Cutting planes from counting electrons and coupling spins: 6 electrons in 6 orbitals of propiolic acid with its C2–C3 bond stretched to 3.00 Å

Propiolic acid (C₃H₂O₂, SMILES C#CC(=O)O, with its heavy atoms numbered from the left), with its C2–C3 bond stretched from 1.44 to 3.00 Å. Bond lengths in Å: C1–C2, C3–O4 1.20. We keep 6 electrons in 6 localized RHF/6-31G orbitals, and freeze the other 30. Filled in the mean field: 1 = π(C3–O4), 2 = σ(C2–C3), 3 = π(C1–C2). Empty: 4 = σ*(C2–C3–O4), 5 = π*(C3–O4), 6 = π*(C1–C2).

H = Σ h_pq E_pq + ½ Σ (pq|rs)(E_pq E_rs − δ_qr E_ps), where E_pq = a_p†a_q + b_p†b_q, and a and b annihilate up and down electrons. Our bounds are for this finite model, defined by these rounded integrals, with h_pq = h_qp, (pq|rs) = (qp|rs) = (rs|pq) and all others zero. Repulsion integrals under 2 were replaced by their mean field. All energies are in millihartree.
h11 = −2002, h22 = −1963, h33 = −1697, h44 = −1874, h55 = −1596, h66 = −1384, h13 = −1, h15 = 9, h16 = −2, h24 = −51, h35 = −3, h36 = 195, h56 = 5
(11|11) = 626, (11|22) = 243, (11|33) = 126, (11|44) = 355, (11|55) = 500, (11|66) = 129, (22|22) = 446, (22|33) = 303, (22|44) = 408, (22|55) = 299, (22|66) = 331, (33|33) = 476, (33|44) = 248, (33|55) = 138, (33|66) = 484, (44|44) = 444, (44|55) = 400, (44|66) = 269, (55|55) = 546, (55|66) = 143, (66|66) = 516
(12|12) = 5, (14|14) = 11, (15|15) = 141, (23|23) = 18, (24|24) = 161, (25|25) = 17, (26|26) = 30, (34|34) = 9, (36|36) = 141, (45|45) = 26, (46|46) = 16
(11|15) = −115, (11|16) = 2, (11|24) = −100, (11|35) = 4, (11|36) = −18, (22|15) = 46, (22|24) = 44, (22|36) = −91, (22|56) = 2, (33|13) = −2, (33|15) = 11, (33|24) = 106, (33|35) = −6, (33|36) = 3, (44|15) = 31, (44|24) = −41, (44|35) = 2, (44|36) = −66, (44|56) = 2, (55|13) = 2, (55|15) = 29, (55|16) = 2, (55|24) = −135, (55|35) = 5, (55|36) = −23, (55|56) = 2, (66|13) = −2, (66|15) = 12, (66|24) = 122, (66|35) = −6, (66|36) = −6
(12|14) = −6, (12|25) = 8, (12|45) = −9, (14|25) = −9, (14|45) = 9, (15|24) = −28, (15|36) = −4, (23|26) = −22, (23|34) = 12, (23|45) = −2, (23|46) = −16, (24|35) = −4, (24|36) = −46, (25|26) = −2, (25|45) = −20, (26|34) = −14, (26|45) = 2, (26|46) = 21, (34|46) = −11, (36|56) = −2

How far can a lower bound on the energy E of the lowest singlet be raised by linear inequalities that can be derived by hand, with no new matrix conditions? The variational 2-RDM (two-electron reduced density matrix) lower bound, or bootstrap, is a semidefinite program. Its unknowns are the one- and two-body moments (expectation values), and it minimizes ⟨H⟩ under conditions that the true state meets. The moments that it finds, the minimizer, need not be those of any state. They can be taken real, and averaged over spin rotations and the changes of orbitals' signs that leave H unchanged. We start with the sum rules ⟨N⟩ = 6, ⟨E_pq N⟩ = 6⟨E_pq⟩ and ⟨S²⟩ = 0, and with ⟨O†O⟩ ≥ 0 for every O that removes two electrons (the P condition), adds two (Q) or moves one (G). At each step we try several further conditions, and keep the cheapest that gains at least half as much as the best.

For orbital 1, say, α1 = a1†a1, β1 = b1†b1, α1′ = 1 − α1, n1 = E11, m1 = 2 − n1, S1 is its spin, and z1, s1 and d1 project on zero, single and double occupation. A configuration lists the number of electrons in each orbital. The upper bound comes from a truncated configuration-interaction (CI) trial state, here CI in the configurations 222000, 202200, 220002, 022020, 211101, 212100, 200202, 112110, 002220, 122010, 102210 and 020022, at −7246.929. Its main configurations, with their weights rounded down, are 222000 81.5%, 202200 10.9%, 220002 2.5%, 022020 1.8%, 211101 1.0%, 212100 0.83%. We build several such states with the help of full CI, which is affordable here, and pick one with a small error. Full CI also guides the search, by showing how much is left to gain. Numbers are computed in floating point unless they are called proved. Proved bounds are rounded outwards. Unproved energies and gains can be off by 1 in their last digit, as we round them so that they add up. Working uses the printed numbers, an expectation value given without working uses the unrounded moments, and a 0 may be a small number rounded.

Step 1. P, Q and G give −7260.306, which leaves a gap of 13.377. We show a few of the moments, rounded, in units of 10⁻⁴. We mostly pick ones that differ a lot from the trial state's, or that a test below depends on.
moment | meaning | trial state | minimizer
d6 | π*(C1–C2) doubly occupied | 294 | 405
z3 | π(C1–C2) empty | 294 | 382
m1m2 | holes in π(C3–O4) times holes in σ(C2–C3) | 160 | 775
m1n4 | holes in π(C3–O4) times electrons in σ*(C2–C3–O4) | 160 | 926
m2n6 | holes in σ(C2–C3) times electrons in π*(C1–C2) | 253 | 705
m3n6 | holes in π(C1–C2) times electrons in π*(C1–C2) | 1281 | 1689
E63² | a pair from π(C1–C2) to π*(C1–C2) | −3331 | −3736
Against the trial state, the minimizer changes the terms of H that move no electrons by +12.59. Among the others, it saves most on moving a pair from π(C1–C2) to π*(C1–C2) (−5.71), then a pair from π(C3–O4) to π*(C3–O4) (−5.32), then two electrons from σ(C2–C3) and π(C1–C2) to σ*(C2–C3–O4) and π*(C1–C2) (−3.90).
With K = n4 + n5 + n6 electrons excited, ⟨K(K − 1)⟩/⟨K⟩ would be 1 for double excitations alone. It is 1.13 in the trial state and 1.48 in the minimizer, whose excitations come in larger bunches.

To find the numbered tests, we scan thousands of simple inequalities at the minimizer, and pick a few that it breaks, favouring short ones with a large estimated gain. For contrast, we sometimes add one that it meets.

(1) X = m3 − n6, or 2 less the electrons in π(C1–C2) and π*(C1–C2), takes integer values, so X² ≥ X.
⟨X⟩ = ⟨m3 − n6⟩ = 1058 − 858 = 200
⟨X²⟩ = ⟨m3 + n6 + 2 z3 + 2 d6 − 2 m3n6⟩ = 1058 + 858 + 2(382) + 2(405) − 2(1689) = 112
⟨½X(X − 1)⟩ = ½(112) − ½(200) = −44, which is impossible. The trial state gives 0.

(2) X = α2′ + α3′ − β6 takes integer values, so X(X − 1) ≥ 0.
⟨½X(X − 1)⟩ = ⟨β6 + α2′α3′ − α2′β6 − α3′β6⟩ = 429 + 18 − 187 − 418 = −158, which is impossible. The trial state gives 0.4.

(3) W = S4·S6 − S2·S6 vanishes unless π*(C1–C2) has an unpaired electron. If only orbital 4 has one too, W ≥ −¾, and if only 2 has, W ≥ −¼. If both have, W is 0 in the quartet and ±½√3 in the doublets. So, rounding down, W ≥ −⅞ s6.
⟨⅞ s6 + S4·S6 − S2·S6⟩ = ⅞(47) + (−73) − 32 ≈ −64, which is impossible. The trial state gives 21. Mixing in 64/85 ≈ 75% of the trial state would repair it, so alone it can close at most that much of the gap.

A condition's cost is its number of Lagrange multipliers: one for an equation or inequality, and r(r + 1)/2 for each spin block with r rows, which makes 2034 for P, Q and G. Its gain is the rise in the bound when we add it and solve again.
condition | cost | gain
(1) alone | 1 | 0.285
(2) alone | 1 | 2.397
(3) alone | 1 | 0.378
(1) for every choice of orbitals | 15 | 0.285
(2) for every choice of orbitals | 60 | 2.501
(3) for every choice of orbitals | 120 | 0.436
We keep (2) alone, and the gap falls to 10.980.

Step 2.
moment | meaning | trial state | minimizer
m1m2 | holes in π(C3–O4) times holes in σ(C2–C3) | 160 | 635
m1n4 | holes in π(C3–O4) times electrons in σ*(C2–C3–O4) | 160 | 746
m2n4 | holes in σ(C2–C3) times electrons in σ*(C2–C3–O4) | 4894 | 5307
m3n6 | holes in π(C1–C2) times electrons in π*(C1–C2) | 1281 | 1630
E63² | a pair from π(C1–C2) to π*(C1–C2) | −3331 | −3716
⟨K(K − 1)⟩/⟨K⟩ is 1.56, against 1.13 in the trial state.

(4) X = α3′ + β3′ − α6 takes integer values, so X(X − 1) ≥ 0.
⟨½X(X − 1)⟩ = ⟨α6 + α3′β3′ − α3′α6 − β3′α6⟩ = 418 + 373 − 416 − 399 = −24, which is impossible. The trial state gives 0.

(5) Let T = S3 + S5 + S6, the spin of π(C1–C2), π*(C3–O4) and π*(C1–C2), and X = s3 − s5 − s6. If just 3 is singly occupied, X = 1 and a spin is left over, so T² ≥ ¾. Otherwise X ≤ 0. So T² ≥ ¾X.
⟨T² − ¾X⟩ = ⟨(3/2) s5 + (3/2) s6 + 2 S3·S5 + 2 S3·S6 + 2 S5·S6⟩ = (3/2)(84) + (3/2)(51) + 2(−59) + 2(−25) + 2(4) = 42.5, so it holds. The trial state gives 264.

(6) X = n4 − m2, the electrons in σ(C2–C3) and σ*(C2–C3–O4) less 2, takes integer values, so X² ≥ X.
⟨X⟩ = ⟨n4 − m2⟩ = 2802 − 2726 = 76
⟨X²⟩ = ⟨m2 + n4 + 2 z2 + 2 d4 − 2 m2n4⟩ = 2726 + 2802 + 2(1251) + 2(1310) − 2(5307) = 36
⟨½X(X − 1)⟩ = ½(36) − ½(76) = −20, which is impossible. The trial state gives 0.

condition | cost | gain
(4) alone | 1 | 0.191
(6) alone | 1 | 0.058
(3) alone | 1 | 0.000
(6) for every choice of orbitals | 15 | 0.083
(4) for every choice of orbitals | 30 | 0.222
(5) for every choice of orbitals | 60 | 0.000
(3) for every choice of orbitals | 120 | 0.000
The last addition has cut the gain of (3) from 0.378 to 0.000. We keep (4) alone, and the gap falls to 10.789.

Step 3.
moment | meaning | trial state | minimizer
m1m2 | holes in π(C3–O4) times holes in σ(C2–C3) | 160 | 672
m1n4 | holes in π(C3–O4) times electrons in σ*(C2–C3–O4) | 160 | 711
m1n5 | holes in π(C3–O4) times electrons in π*(C3–O4) | 924 | 1175
E42 | an electron from σ(C2–C3) to σ*(C2–C3–O4) | −737 | −764
E63² | a pair from π(C1–C2) to π*(C1–C2) | −3331 | −3734
⟨K(K − 1)⟩/⟨K⟩ is 1.58, against 1.13 in the trial state.

(7) X = α2′ + α5 + β5 − α1′ − β1′ takes integer values, so X(X − 1) ≥ 0.
⟨½X(X − 1)⟩ = ⟨α1′ + β1′ + α1′β1′ − α1′α2′ − β1′α2′ − α1′α5 − β1′α5 − α1′β5 − β1′β5 + α2′α5 + α2′β5 + α5β5⟩ = 308 + 308 + 266 − 150 − 186 − 304 − 283 − 283 − 304 + 137 + 140 + 288 = −63, which is impossible. The trial state gives 0.

A triangle inequality says that the probabilities of an occupation pattern on three spin orbitals and of its opposite have a nonnegative sum.
condition | cost | gain
(7) alone | 1 | 0.292
(6) alone | 1 | 0.011
(6) for every choice of orbitals | 15 | 0.018
(7) for every choice of orbitals | 60 | 0.316
all triangle inequalities | 440 | 0.455
We keep (7) alone, and the gap falls to 10.497.

Step 4.
moment | meaning | trial state | minimizer
d6 | π*(C1–C2) doubly occupied | 294 | 387
m1n4 | holes in π(C3–O4) times electrons in σ*(C2–C3–O4) | 160 | 566
n4n5 | electrons in σ*(C2–C3–O4) times electrons in π*(C3–O4) | 160 | 565
S4·S6 | spin correlation of σ*(C2–C3–O4) and π*(C1–C2) | −77 | −58
E42 | an electron from σ(C2–C3) to σ*(C2–C3–O4) | −737 | −803
Against the trial state, the minimizer changes the terms of H that move no electrons by +18.35. Among the others, it saves most on moving an electron from σ(C2–C3) to σ*(C2–C3–O4) (−5.62), then a pair from π(C1–C2) to π*(C1–C2) (−5.35), then a pair from π(C3–O4) to π*(C3–O4) (−4.03).
⟨K(K − 1)⟩/⟨K⟩ is 1.51, against 1.13 in the trial state.

(8) The spin of σ*(C2–C3–O4) can couple to π*(C1–C2) only while that holds one electron, and S4·S6 is −¾ in a singlet and ¼ in a triplet. So S4·S6 ≥ −¾ s6.
⟨¾ s6 + S4·S6⟩ = ¾(56) + (−58) = −16, which is impossible. The trial state gives 0.7.

(9) The spin of π*(C1–C2) can't pair fully with π(C1–C2) and σ*(C2–C3–O4) at once. They have spin j ≤ 1, and its product with a spin ½ is at least −(j + 1)/2. So S6·(S3 + S4) ≥ −s6.
⟨s6 + S3·S6 + S4·S6⟩ = 56 + (−17) + (−58) = −19, which is impossible. The trial state gives 33. So alone it can close at most 19/52 ≈ 37% of the gap.

condition | cost | gain
(8) alone | 1 | 0.066
(9) alone | 1 | 0.074
(8) and (9) | 2 | 0.077
(6) for every choice of orbitals | 15 | 0.021
(8) for every choice of orbitals | 30 | 0.066
(9) for every choice of orbitals | 60 | 0.074
all triangle inequalities | 440 | 0.182
We keep all triangle inequalities, and the gap falls to 10.315.

One more scan finds no promising inequality that differs much from the earlier tests, so we stop.

Erdahl's T1 condition is ⟨O†O + OO†⟩ ≥ 0 for any sum O of products of three annihilators. The three-body terms cancel. T2 is like T1, but for products of a creator followed by two annihilators. T2′ extends T2 by letting each of its two squares add its own single annihilators, on any of the same orbitals, to O.
These four additions cost 443, and close 23% of the gap. Leaving out each addition in turn would lose 0.000, 0.000, 0.019 and 0.182. So (2), for one, could now be dropped. For comparison, P, Q and G would leave 4.439 with all of T1 at a cost of 2695, or 2.865 with all of T2′ at a cost of 30201. On top of all of T2′, our inequalities would add next to nothing.

For the conditions that we kept, the Lagrange multipliers write H as a constant plus terms with nonnegative expectation values (a sum-of-squares certificate, too long to print). Rounding them and the trial state, checking in exact arithmetic and rounding the result outwards proves −7257.244 ≤ E ≤ −7246.928.
Evaluating the certificate in the trial state shows where the remaining gap is, rounded so as to add up: 1.924 in P, 0.977 in Q, 7.392 in G, 0.002 in (2) and 0.020 in all triangle inequalities. The other conditions have under 0.001 each. Full CI gives −7249.542, so 2.613 of the gap is the trial state's own error.